Combining N-representability conditions on a budget: 5 electrons in 5 orbitals of NC···H···F with H 1.76 Å from C and 0.97 Å from F

The reacting complex NC···H···F, with H 1.76 Å from C and 0.97 Å from F, in a straight line. It lies along z. Bond lengths in Å: C–N 1.14. We keep 5 electrons in 5 localized ROHF/def2-SVP orbitals of the doublet, and freeze the other 18. Filled in the mean field: 1 = sp(C), 2 = πy(C–N). Half filled: 3 = πx(C–N). Empty: 4 = πy*(C–N), 5 = πx*(C–N).

H = Σ h_pq E_pq + ½ Σ (pq|rs)(E_pq E_rs − δ_qr E_ps), where E_pq = a_p†a_q + b_p†b_q, and a and b annihilate up and down electrons. Our bounds are for this finite model, defined by these rounded integrals, with h_pq = h_qp, (pq|rs) = (qp|rs) = (rs|pq) and all others zero. All energies are in millihartree.
h11 = −2393, h22 = −2439, h33 = −2439, h44 = −2086, h55 = −2094, h24 = −77, h35 = −94
(11|11) = 642, (11|22) = 392, (11|33) = 382, (11|44) = 479, (11|55) = 490, (22|22) = 562, (22|33) = 522, (22|44) = 528, (22|55) = 486, (33|33) = 580, (33|44) = 494, (33|55) = 523, (44|44) = 554, (44|55) = 509, (55|55) = 555
(12|12) = 23, (13|13) = 19, (14|14) = 62, (15|15) = 66, (23|23) = 24, (24|24) = 147, (25|25) = 14, (34|34) = 14, (35|35) = 140, (45|45) = 22
(11|24) = 116, (11|35) = 112, (22|24) = −60, (22|35) = −50, (33|24) = −63, (33|35) = −72, (44|24) = 3, (44|35) = −1, (55|24) = 11, (55|35) = 16
(12|14) = 36, (13|15) = 34, (23|25) = −4, (23|34) = −6, (23|45) = 18, (24|35) = 115, (25|34) = 14, (25|45) = 3, (34|45) = 1

What is the best lower bound on the energy E of the lowest doublet that we can find, if the conditions that we add to P, Q and G may cost 1200 in all? The variational 2-RDM (two-electron reduced density matrix) lower bound, or bootstrap, is a semidefinite program. Its unknowns are the one- and two-body moments (expectation values), and it minimizes ⟨H⟩ under conditions that the true state meets. The moments that it finds, the minimizer, need not be those of any state. They can be taken real, and averaged over spin rotations and the changes of orbitals' signs that leave H unchanged. For an open shell, averaging over rotations makes the program smaller but the bound weaker. We start with the sum rules ⟨N⟩ = 5, ⟨E_pq N⟩ = 5⟨E_pq⟩ and ⟨S²⟩ = ¾, and with ⟨O†O⟩ ≥ 0 for every O that removes two electrons (the P condition), adds two (Q) or moves one (G).

For orbital 1, say, α1 = a1†a1, β1 = b1†b1, α1′ = 1 − α1, n1 = E11, m1 = 2 − n1, q1 = n1 − 1, S1 is its spin, and z1, s1 and d1 project on zero, single and double occupation. A configuration lists the number of electrons in each orbital. The upper bound comes from a trial state, here the lowest doublet eigenvector, at −7662.739. Its main configurations, with their weights rounded down, are 21200 94.4%, 21002 1.6%, 20111 1.6%, 21101 0.82%, 01220 0.45%, 02210 0.45%. Numbers are computed in floating point unless they are called proved. Proved bounds are rounded outwards. Unproved energies and gains can be off by 1 in their last digit, as we round them so that they add up. Working uses the printed numbers, an expectation value given without working uses the unrounded moments, and a 0 may be a small number rounded.

P, Q and G give −7695.329, which leaves a gap of 32.590. We show a few of the moments, rounded, in units of 10⁻³. We mostly pick ones that differ a lot from the trial state's, or that a test below depends on.
moment | meaning | trial state | minimizer
d4 | πy*(C–N) doubly occupied | 5 | 39
q2 | excess electrons in πy(C–N) | −13 | 535
s2 | πy(C–N) singly occupied | 977 | 431
z3 | πx(C–N) empty | 18 | 15
m3n5 | holes in πx(C–N) times electrons in πx*(C–N) | 94 | 164
S1·S5 | spin correlation of sp(C) and πx*(C–N) | 0 | 10
E42² | a pair from πy(C–N) to πy*(C–N) | 0 | −243
Against the trial state, the minimizer changes the terms of H that move no electrons by +56.34. Among the others, it saves most on moving a pair from πy(C–N) to πy*(C–N) (−35.79), then two electrons from πy(C–N) and πx(C–N) to πy*(C–N) and πx*(C–N) (−22.54), then an electron from πx(C–N) to πx*(C–N) (−20.90).

Erdahl's T1 condition is ⟨O†O + OO†⟩ ≥ 0 for any sum O of products of three annihilators. The three-body terms cancel. T2 is like T1, but for products of a creator followed by two annihilators. The negative eigenvalues of the whole T1 matrix, over spin orbitals, add up to −516 in those units, with most weight on products of the orbitals 124 (15%), 135 (15%), 125 (10%) and 134 (10%). Those of T2 add up to −1378, led by 5†24 (9%), 4†35 (9%), 5†35 (7%) and 4†24 (7%).

To find the numbered tests, we scan thousands of simple inequalities at the minimizer, and pick a few that it breaks, favouring short ones with a large estimated gain.

(1) X = m3 − n5, or 2 less the electrons in πx(C–N) and πx*(C–N), takes integer values, so X² ≥ X.
⟨X⟩ = ⟨m3 − n5⟩ = 463 − 93 = 370
⟨X²⟩ = ⟨m3 + n5 + 2 z3 + 2 d5 − 2 m3n5⟩ = 463 + 93 + 2(15) + 2(39) − 2(164) = 336
⟨½X(X − 1)⟩ = ½(336) − ½(370) = −17, which is impossible. The trial state gives 9.5.

(2) An odd number of electrons in πx*(C–N) leaves a net spin. With Y = 2 m3 − n5 − 1 and T = 2 S4 + S5, Y + 2Tz is odd, so its square is at least 1, and averaging over rotations gives 3Y² + 4T² ≥ 3.
⟨Y²⟩ = ⟨1 + 3 n5 + 8 z3 + 2 d5 − 4 m3n5⟩ = 1000 + 3(93) + 8(15) + 2(39) − 4(164) = 821
⟨T²⟩ = ⟨3 s4 + ¾ s5 + 4 S4·S5⟩ = 3(7) + ¾(15) + 4(−3) = 20.25
⟨3Y² + 4T² − 3⟩ = 3(821) + 4(20.25) − 3000 = −456, which is impossible. The trial state gives 312.

(3) This tests a diagonal element of T1 on πx(C–N) and πx*(C–N), with u = a3b3a5, writing (u,v) for ⟨u†v + vu†⟩.
(u,u) = ⟨α3β3α5 + α3′β3′α5′⟩ = ⟨½ n5 + z3 − ½ m3n5⟩ = ½(93) + 15 − ½(164) = −20.5, which is impossible. The trial state gives 3.5.

(4) The spin of sp(C) can couple to πx*(C–N) only while that holds one electron, and S1·S5 is −¾ in a singlet and ¼ in a triplet. So S1·S5 ≤ ¼ s5.
⟨¼ s5 − S1·S5⟩ = ¼(15) − 10 = −6.25, which is impossible. The trial state gives 6.4.

Braces limit O to some orbitals. Doublet or quartet limits O to that spin. We can ask that a few orbitals have a positive reduced density matrix, with only the electron numbers and spins that the other orbitals can complete. Its higher moments are new unknowns, shared with any other condition on those orbitals.
A condition's cost is its number of Lagrange multipliers: one for an equation or inequality, and r(r + 1)/2 for each spin block with r rows, which makes 1000 for P, Q and G. Its least eigenvalue is that of its matrix at the current minimizer, in the moments' units, with a row for each distinct product of operators. Its gain is the rise in the bound when we add it and solve again. A density matrix has a row for each allowed state. Higher moments are chosen to make the least eigenvalue as large as possible, even where kept conditions share them.
These are the candidates, each tried on its own. Some come from the tests. The others are of types drawn at random, with any orbitals picked from many choices for a large estimated gain, at this minimizer or at the one with another candidate added.
condition | cost | least eigenvalue | gain
(a) density matrix of {3,5} | 15 | −5.1 | 1.939
(b) (2) for every choice of orbitals | 60 | – | 1.800
(c) density matrix of {1,3,5} | 103 | −1.8 | 9.329
(d) T1 on {2,3,4,5} | 220 | −24 | 6.983
(e) T1 on {1,3,4,5} | 220 | −27 | 8.163
(f) T1 on {1,2,3,5} | 220 | −25 | 8.480
(g) quartet T2 on {2,3,4,5} | 300 | −14 | 7.387
(h) density matrix of {2,3,4,5} | 750 | −1.2 | 28.229

Do the gains add? We try some pairs.
conditions | cost | sum of their gains | gain together
(a) and (c) | 118 | 11.268 | 9.329
(a) and (d) | 235 | 8.922 | 7.740
(a) and (e) | 235 | 10.102 | 8.212
(a) and (h) | 765 | 30.168 | 28.229
(b) and (d) | 280 | 8.783 | 6.983
(c) and (d) | 323 | 16.312 | 12.446
(c) and (e) | 323 | 17.492 | 9.790
(c) and (g) | 403 | 16.716 | 13.555
(c) and (h) | 853 | 37.558 | 31.355
(d) and (e) | 440 | 15.146 | 11.487
(e) and (h) | 970 | 36.392 | 29.732
(f) and (g) | 520 | 15.867 | 12.722
Of these pairs, (c) and (e) overlap most, by 7.702. No pair gains much more than its parts.

These are all the combinations that fit the budget and leave no room for another candidate.
conditions | cost | sum of their gains | gain together
(a), (b), (c), (d), (e), (f) and (g) | 1138 | 44.081 | 15.495
(a), (b), (c), (d) and (h) | 1148 | 48.280 | 31.355
(a), (b), (c), (e) and (h) | 1148 | 49.460 | 31.355
(a), (b), (c), (f) and (h) | 1148 | 49.777 | 31.355
(a), (b), (g) and (h) | 1125 | 39.355 | 28.229
(a), (c), (g) and (h) | 1168 | 46.884 | 31.355
(d), (e) and (h) | 1190 | 43.375 | 29.732
(d), (f) and (h) | 1190 | 43.692 | 29.734
(e), (f) and (h) | 1190 | 44.872 | 29.734
We keep (a), (b), (c), (d) and (h). Adding up the separate gains would have chosen (a), (b), (c), (f) and (h), and lost 0.000.

The gap is now 1.235. What is still wrong with the minimizer? The unit is now 10⁻⁴.
moment | meaning | trial state | minimizer
q2 | excess electrons in πy(C–N) | −125 | 2243
s2 | πy(C–N) singly occupied | 9769 | 7346
m1n4 | holes in sp(C) times electrons in πy*(C–N) | 298 | 538
m1q2 | holes in sp(C) times excess electrons in πy(C–N) | 98 | 2184
E53 | an electron from πx(C–N) to πx*(C–N) | 1077 | 1529
Against the trial state, the minimizer changes the terms of H that move no electrons by +50.13. Among the others, it saves most on moving an electron from πx(C–N) to πx*(C–N) (−27.21), then an electron from πy(C–N) to πy*(C–N) (−20.77), then a pair from πy(C–N) to πy*(C–N) (−11.27).

The negative eigenvalues of T1 add up to −182, led by 124 (52%), 134 (25%), 125 (17%) and 135 (4%). Those of T2 add up to −48, led by 5†35 (63%), 5†14 (25%), 4†34 (5%) and 3†12 (4%).

(5) This tests the spins and occupations of sp(C), πy(C–N) and πy*(C–N) with the T1 operators u = b1a2a4, v = a1a2b4 and w = a1b2a4.
(u,u) = ⟨β1α2α4 + β1′α2′α4′⟩ = ⟨¼ m1 + ¼ n4 − ¼ m1q2 − ¼ m1n4 + ¼ q2n4 − ⅓ S1·S2 − ⅓ S1·S4 + ⅓ S2·S4⟩ = 9
(v,v) = ⟨α1α2β4 + α1′α2′β4′⟩ = ⟨¼ m1 + ¼ n4 − ¼ m1q2 − ¼ m1n4 + ¼ q2n4 + ⅓ S1·S2 − ⅓ S1·S4 − ⅓ S2·S4⟩ = 67
(w,w) = ⟨α1β2α4 + α1′β2′α4′⟩ = ⟨¼ m1 + ¼ n4 − ¼ m1q2 − ¼ m1n4 + ¼ q2n4 − ⅓ S1·S2 + ⅓ S1·S4 − ⅓ S2·S4⟩ = 123
(u,v) = ⟨−a1†b4†b1a4⟩ = ⟨⅔ S1·S4⟩ = 43
(u,w) = ⟨−a1†b2†b1a2⟩ = ⟨⅔ S1·S2⟩ = −13
(v,w) = ⟨−a2†b4†b2a4⟩ = ⟨⅔ S2·S4⟩ = −70
For O = 3u − 2v − w, (O,O) = 9(9) + 4(67) + 123 − 12(43) − 6(−13) + 4(−70) = −246, which is impossible. The trial state gives 245.

T2′ extends T2 by letting each of its two squares add its own single annihilators, on any of the same orbitals, to O.
Leaving out each addition in turn would lose 0.000, 0.000, 3.126, 0.000 and 18.909. So T1 on {2,3,4,5}, for one, could now be dropped. For comparison, P, Q and G would leave 13.979 with all of T1 at a cost of 875, or 3.399 with all of T2′ at a cost of 10455.

For the member of the multiplet with Sz = S, which S₊ annihilates, instead of the average over rotations, P, Q and G alone would cost 2795 and leave an energy gap of 14.947.

For the conditions that we kept, the Lagrange multipliers write H as a constant plus terms with nonnegative expectation values (a sum-of-squares certificate, too long to print). Rounding them and the trial state, checking in exact arithmetic and rounding the result outwards proves −7663.975 ≤ E ≤ −7662.738.
Evaluating the certificate in the trial state shows where the remaining gap is, rounded so as to add up: 0.121 in P, 0.482 in Q, 0.087 in G, 0.314 in the density matrix of {1,3,5} and 0.231 in the density matrix of {2,3,4,5}. The other conditions have under 0.001 each.